Slowest relaxation of a stirred mixture of 3 species

N particles react by
2A ⇌ A + B, k = 3 forward, 2 back
2A ⇌ 2C, k = 1 forward, 4 back
A + C ⇌ B + C, k = 3 forward, 2 back
A + C ⇌ 2C, k = 1 forward, 2 back
2B ⇌ 2C, k = 1 forward, 9 back
at rates k·nn′/N, or k·n(n − 1)/N for like reactants. Bound the master equation's least nonzero decay rate Δ, over all compositions, as N → ∞.

All bounds are rounded outwards (lower ones down, upper ones up). The percentage width comes from the printed bounds.

Write dp/dt = −Hp/N. Detailed balance holds at A:B:C = 2:3:1, so H is similar to a sum of positive terms hᵢⱼ, one for each pair of particles. Two particles: H = [[8,−2,0,0,0,−8], [−6,2,0,0,0,0], [0,0,4,0,−2,−4], [0,0,0,2,0,−18], [0,0,−3,0,2,0], [−2,0,−1,−2,0,30]] on AA,AB,AC,BB,BC,CC. So a pair term has norm at most 32.021.

Upper bounds. The fractions obey a′ = −5a² + 2ab − 4ac + 2bc + 10c², b′ = 3a² − 2ab + 3ac − 2b² − 2bc + 18c², c′ = 2a² + ac + 2b² − 28c². Near an equilibrium, linear observables are eigenfunctions up to an error of order 1/√N, so each nonzero eigenvalue x of the linearized dynamics is at least Δ. Its matrix is minus the Jacobian. For example, by composition A:B:C,
2:3:1 has [[6,−2,−6], [−3,6,−12], [−3,−4,18]]/2, x(x² − 15x + 45) = 0, so Δ ≤ (15 − 3√5)/2 ≤ 4.1459.

Lower bounds. H² sums products of pair terms that coincide (≥ 0), share one particle (T) or are disjoint (R ≥ 0). If T + tR ≥ κH for n particles and some fixed t, averaging over the n-subsets of N particles gives T + tR(n − 3)/(N − 3) ≥ κH(N − 2)/(n − 2). For large N the left side is at most H², so Δ ≥ κ/(n − 2). For n = 3, κ is the least generalized eigenvalue away from the zero mode. On the class of connected states on which H acts:
AAA,AAB,AAC,ABB,ABC,ACC,BBB,BBC,BCC,CCC: H = [[24,−4,0,0,0,−8,0,0,0,0], [−18,12,0,−4,0,0,0,0,−8,0], [0,0,16,0,−4,−4,0,0,0,−24], [0,−6,0,6,0,−18,0,0,0,0], [0,0,−12,0,8,0,0,−4,−4,0], [−6,0,−2,−2,0,38,0,0,−4,−12], [0,0,0,0,0,0,6,0,−18,0], [0,0,0,0,−3,0,0,6,0,−54], [0,−2,0,0,−1,−6,−6,0,34,0], [0,0,−2,0,0,−2,0,−2,0,90]], T = [[420,−104,0,16,0,−192,0,0,64,96], [−468,132,0,−32,0,216,0,0,−64,0], [0,0,216,0,−64,−48,0,48,32,−1584], [108,−48,0,24,0,−216,0,0,72,216], [0,0,−192,0,76,60,0,−32,−32,360], [−144,36,−24,−24,10,576,24,16,−264,−1080], [0,0,0,0,0,108,24,0,−144,0], [0,0,108,0,−24,72,0,96,0,−3456], [72,−16,24,12,−8,−396,−48,0,332,36], [12,0,−132,4,10,−180,0,−128,4,5412]], κ = −2.184
That proves nothing.

Lower bounds on Δ as n grows. Knabe's version uses only the n-particle gap ε and the pair term's norm, and the other columns are κ/(n − 2):
n | largest matrix | gap ε of H ≥ | Knabe (ε − 32.021)/(n − 2) | t = 0 | t = 1 | t = 100 | seconds
3 | 10 | 1.139 | none | fails (≈ −2.2) | fails (≈ −2.2) | fails (≈ −2.2) | 0.02
4 | 15 | 2.221 | none | fails (≈ −0.99) | fails (≈ −0.66) | 3.95 | 0.02
5 | 21 | 3.637 | none | fails (≈ −0.44) | 0.157 | 4.087 | 0.02
7 | 36 | 7.532 | none | 0.0416 | 1.00 | 4.124 | 0.04
10 | 66 | 16.11 | none | 0.322 | 1.76 | 4.134 | 0.04
15 | 136 | 37.69 | 0.436 | 0.503 | 2.77 | 4.1395 | 0.1
25 | 351 | 95.99 | 2.78 | 0.622 | 3.83 | 4.1424 | 0.7

So 4.1424 ≤ Δ ≤ 4.1459, a width of 0.084% of the upper bound. A worst state (uncertified) at n = 25, t = 100 has mean composition 35:49:16%, against 33:50:17% for the best equilibrium above.